Densest packings on the breathing pyrochlore lattice that avoid given separations

The infinite breathing pyrochlore lattice has sites (0,0,0), (2,2,0), (2,0,2), (0,2,2), repeated with periods (5,5,0), (5,0,5) and (0,5,5), with metric R² = x² + y² + z². Each site has an occupation n = 0 or 1. Pairs fall into symmetry classes, and no two particles may form a pair of an excluded class.

class | R² | example | pairs per site
1 | 8 | (0,0,0) to (2,2,0) | 3/2
2 | 18 | (−3,−3,0) to (0,0,0) | 3/2
3 | 38 | (0,0,0) to (5,−3,2) | 6
4 | 50 | (0,0,0) to (−5,5,0) | 3
4′ | 50 | (0,0,0) to (5,5,0) | 3
5 | 58 | (7,−3,0) to (0,0,0) | 3
6 | 68 | (0,0,0) to (−8,2,0) | 3
7 | 78 | (0,0,0) to (7,5,2) | 6

Bound the greatest density θ of this hard-core gas, over all configurations, when the excluded classes are {1, 2, 3, 4, 4′}, {1, 2, 3, 4, 4′, 5}, {1, 2, 3, 4, 4′, 5, 6} or {1, 2, 3, 4, 4′, 5, 6, 7}.

An inequality that holds in every state of a small cluster can be averaged over all the cluster's symmetry images. That makes it a linear constraint on θ = ⟨n⟩ in any configuration, periodic or not. Below, a, b, c, … are the values on a cluster's sites, in order, and brackets give the classes of their pairs.

Excluding {1, 2, 3, 4, 4′}.
On the pair a (0,0,0), b (2,2,0) [excluded], ⟨(1−a)(1−b)⟩ = 1 − 2θ ≥ 0. Hence θ ≤ 1/2.
On the equilateral triangle a (0,0,0), b (2,2,0), c (2,0,2) [all pairs excluded], only one particle fits, so 1 − 3θ ≥ 0. Hence θ ≤ 1/3.
On a (−5,0,−5), b (−3,2,−5), c (0,5,−5), d (0,−3,−3), e (−3,0,−3), f (−5,2,−3), g (−8,5,−3), k (2,5,−3), l (0,7,−3), m (−3,−3,0), o (0,0,0), p (−8,2,0), r (2,2,0), s (−5,5,0), t (−3,7,0), u (−5,−3,2), v (−8,0,2), w (2,0,2), β (0,2,2), γ (−3,5,2), ζ (−5,7,2), η (−5,0,5), κ (−3,2,5), ξ (0,5,5), add these lines, whose means follow the arrows:
  −4(a + d + g + w + ζ + ξ) − 6(b + m + p + r + t + κ) − 7(e + f + o + s + β + γ) → −102θ
  bβ + bγ + et + fr + ot + rs − (cβ + cγ + el + fk + ks + lo) → 0, in a further class 5, with R² = 58
  eκ + fκ + ms + mγ + op + pβ − (eη + fη + ov + su + uγ + vβ) → 0, in a further class 6, with R² = 68
  ar + at + bu + bv + bw + bζ + ru + rζ + rη + tv + tw + tη − 2(ak + al + cw + cζ + kζ + lw) → 0, in a further class 7, with R² = 78
  cm + cp + dp + dκ + gm + gκ + km + kκ + lp + lκ + mξ + pξ − 2(dv + dη + gu + gη + uξ + vξ) → 0, in a further class 8, with R² = 98
Over 360 allowed states the least sum is −12, so 2 − 17θ ≥ 0. Hence θ ≤ 2/17.
With particles only at (0,7,−3), (0,0,0), (2,7,5), (−3,0,7), with periods (10,0,0), (5,15,0), (5,0,15) (36-site cell, space group C2), θ = 1/9, which is 1/153 short.

Excluding {1, 2, 3, 4, 4′, 5}.
On a (2,−3,−5), b (5,0,−5), c (2,−5,−3), d (0,−3,−3), e (7,0,−3), f (5,2,−3), g (5,−5,0), k (7,−3,0), l (0,0,0), m (2,2,0), o (5,−3,2), p (2,0,2) [all pairs excluded], only one particle fits, so 1 − 12θ ≥ 0. Hence θ ≤ 1/12.
With particles only at (2,0,2), (2,2,10), with periods (10,0,0), (0,10,0), (5,0,15) (24-site cell, space group C2), θ = 1/12 is attained.

Excluding {1, 2, 3, 4, 4′, 5, 6}. The bound θ ≤ 1/12 still holds.
With particles only at (2,−3,−5), (0,2,2), with periods (10,0,0), (0,10,0), (5,0,15) (24-site cell, space group P2₁), θ = 1/12 is attained.

Excluding {1, 2, 3, 4, 4′, 5, 6, 7}.
On a (−5,0,−5), b (−3,2,−5), c (0,5,−5), d (−3,0,−3), e (−5,2,−3), f (2,5,−3), g (0,7,−3), k (−3,−3,0), l (0,0,0), m (−8,2,0), o (2,2,0), p (−5,5,0), r (−3,7,0), s (−5,−3,2), t (−8,0,2), u (2,0,2), v (0,2,2), w (−3,5,2), β (−5,7,2), γ (−5,0,5), ζ (−3,2,5), add:
  −(a + k + m + s + t + u + β + γ + ζ) − 2(c + f + g) − 3(b + d + e + l + o + p + r + v + w) → −42θ
  bζ + kr + mo − (aγ + sβ + tu) → 0, in a further class 9, with R² = 100
  bγ + ot + rs − (aζ + kβ + mu) → 0, in a further class 10, with R² = 108
Over 56 allowed states the least sum is −3, so 1 − 14θ ≥ 0. Hence θ ≤ 1/14.
With particles only at (2,2,−10), (0,0,0), (−10,2,2), (7,0,7), with periods (0,10,0), (20,5,−5), (15,0,15) (60-site cell, space group Imm2), θ = 1/15, which is 1/210 short.

excluded classes | sites in the largest cluster that the bound uses | upper bound | packing's density | gap relative to that density
{1, 2, 3, 4, 4′} | 24 | 2/17 | 1/9 | 5.9%
{1, 2, 3, 4, 4′, 5} | 12 | 1/12 | 1/12 | 0
{1, 2, 3, 4, 4′, 5, 6} | 12 | 1/12 | 1/12 | 0
{1, 2, 3, 4, 4′, 5, 6, 7} | 21 | 1/14 | 1/15 | 7.1%